13 particles with the Coulomb repulsion 1/r in a periodic 3D cell

13 identical classical particles lie in a periodic cell of volume 13, which is a 1 : 1 : 2 box. They and their images interact by v(r) = 1/r, in a uniform neutralizing background. Enclose e₀, the least value of the energy per particle e.

Bounds, including those on the frustration, are rounded outwards (lower ones down, upper ones up). Gaps come from the printed bounds.

The edges are 1.866, 1.866, 3.733, and the wave exp(2πik·x) with indices (n₁ n₂ n₃) has k² = q/13.932, where q = 4n₁² + 4n₂² + n₃². Take Ewald's split v = s + w with s = erfc(√π r)/r, and let a hat denote the Fourier transform. Then e = b + ½ Σ s(r) + ½ Σ m ŵ(k). The first sum is over a particle's partners and images, averaged over particles, and the second over k ≠ 0, with m = |Σ exp(2πik·x)|²/169. The constant is b = [−ŝ(0) − w(0)]/2 = −1.5. Both sums are nonnegative, and a particle's own images give 3.10×10⁻⁶, so e₀ ≥ −1.5000.

A Bravais lattice fits if its reciprocal basis has integer indices with determinant ±13. The best found are:
basis | q | first three r (partners) | ½ Σ s | ½ Σ m ŵ | e, at most
(1 0 3) (1 −1 −3) (0 2 −1) | 13, 17, 17 | 1.005 (2), 1.045 (2), 1.13 (2) | 0.03094 | 0.03548 | −1.43358
(1 −1 −2) (1 1 −3) (1 0 4) | 12, 17, 20 | 0.93 (2), 1.074 (2), 1.13 (2) | 0.0367 | 0.0414 | −1.4219
(1 −1 −2) (1 0 3) (1 2 0) | 12, 13, 20 | 0.885 (2), 1.074 (2), 1.121 (2) | 0.0444 | 0.0490 | −1.4066
(1 −1 −1) (2 1 0) (1 0 4) | 9, 20, 20 | 0.919 (2), 0.963 (2), 1.015 (2) | 0.0518 | 0.0735 | −1.3747
The best of 304 numerical descents is lower by 0.00202. A particle's nearest partners average 0.46 at 0.95–0.96, 0.31 at 0.98, 0.31 at 0.99, 3.85 at 1.06–1.11, 3.08 at 1.12–1.14 and 2 at 1.19–1.22, and its verified energy gives e₀ ≤ −1.43560.

Following Delsarte and Yudin, move a function g(x) = Σ g_k cos(2πk·x)/13 from the first sum to the second. Both stay nonnegative if g lies below s summed over images and g_k ≥ −ŵ(k), and the bound rises by [g₀ − g(0)]/2. Linear programs find g, and Taylor bounds on boxes prove the inequality. Gaps are relative to the 0.0644 between b and the upper bound. Unused waves have g_k = 0, so their ½ Σ m ŵ is dropped, which is listed for the best trial on the same scale. The relaxed (dual) optimum can give an unused wave an impossible m ≤ −0.002, and the first with k² < 5.5 is named.
q up to | waves | lower bound | gap | dropped | violated | seconds
5 | 16 | −1.4856 | 78% | 50% | m(1 0 2) = −0.40 | 0.2
9 | 38 | −1.4751 | 61% | 49% | m(1 1 2) = −0.11 | 0.2
17 | 76 | −1.4554 | 31% | 6.3% | m(0 0 5) = −0.33 | 0.4
33 | 202 | −1.44482 | 14% | under 0.1% | m(2 2 2) = −0.14 | 0.8
49 | 370 | −1.44373 | 13% | under 0.1% | m(1 1 7) = −0.017 | 1.5
68 | 592 | −1.44370 | 13% | under 0.1% | m(3 0 6) = −0.0039 | 1.5
So −1.44370 ≤ e₀ ≤ −1.43560.

Some waves of the best certificate, with m averaged over those related by symmetry (uncertified; 0 means zero within the solvers' tolerance):
indices | number | q | k | ŵ | ŵ + g_k | m, relaxed | m, trial
(0 0 1) | 2 | 1 | 0.268 | 3.54 | 3.56 | 0 | 2×10⁻⁶
(0 0 2) | 2 | 4 | 0.536 | 0.450 | 0.436 | 0 | 2×10⁻⁶
(1 0 0) | 4 | 4 | 0.536 | 0.450 | 0.439 | 0 | 0.0023
(1 0 1) | 8 | 5 | 0.599 | 0.287 | 0.267 | 0 | 4×10⁻⁵
(1 0 2) | 8 | 8 | 0.758 | 0.0913 | 0.0683 | 0 | 0.0001
(1 1 0) | 4 | 8 | 0.758 | 0.0913 | 0.0670 | 0 | 0.00089
(0 0 3) | 2 | 9 | 0.804 | 0.0647 | 0.0459 | 0 | 4×10⁻⁶
(1 1 1) | 8 | 9 | 0.804 | 0.0647 | 0.0415 | 0 | 0.0026
(1 1 2) | 8 | 12 | 0.928 | 0.0247 | 0.0048 | 0 | 0.00041
(1 0 3) | 8 | 13 | 0.966 | 0.0182 | 0.00035 | 0 | 0.061
(0 0 4) | 2 | 16 | 1.072 | 0.00751 | 0 | 0.0025 | 3×10⁻⁶
(2 0 0) | 4 | 16 | 1.072 | 0.00751 | 0 | 0.66 | 0.54
(1 1 3) | 8 | 17 | 1.105 | 0.00564 | 0 | 0.67 | 0.59
(2 0 1) | 8 | 17 | 1.105 | 0.00564 | 0 | 0.0048 | 0.072
(1 0 4) | 8 | 20 | 1.198 | 0.00244 | 0 | 0.14 | 0.077
(2 0 2) | 8 | 20 | 1.198 | 0.00244 | 0 | 0.0021 | 0.0036
(2 1 0) | 8 | 20 | 1.198 | 0.00244 | 0 | 0.016 | 0.14
(2 1 1) | 16 | 21 | 1.228 | 0.00185 | 0 | 0.15 | 0.083
(1 1 4) | 8 | 24 | 1.313 | 0.000825 | 0 | 0.086 | 0.14
(2 1 2) | 16 | 24 | 1.313 | 0.000825 | 0 | 0.065 | 0.0047
Over all waves, and from unrounded values, the trial's ½ Σ (ŵ + g_k) m is 53% of the gap, with 25% from (1 0 0), and its pairs' s − g is the rest.

The infinite bcc crystal has e = −1.44423. This cell provably frustrates it, by between 0.00053 and 0.0087 per particle.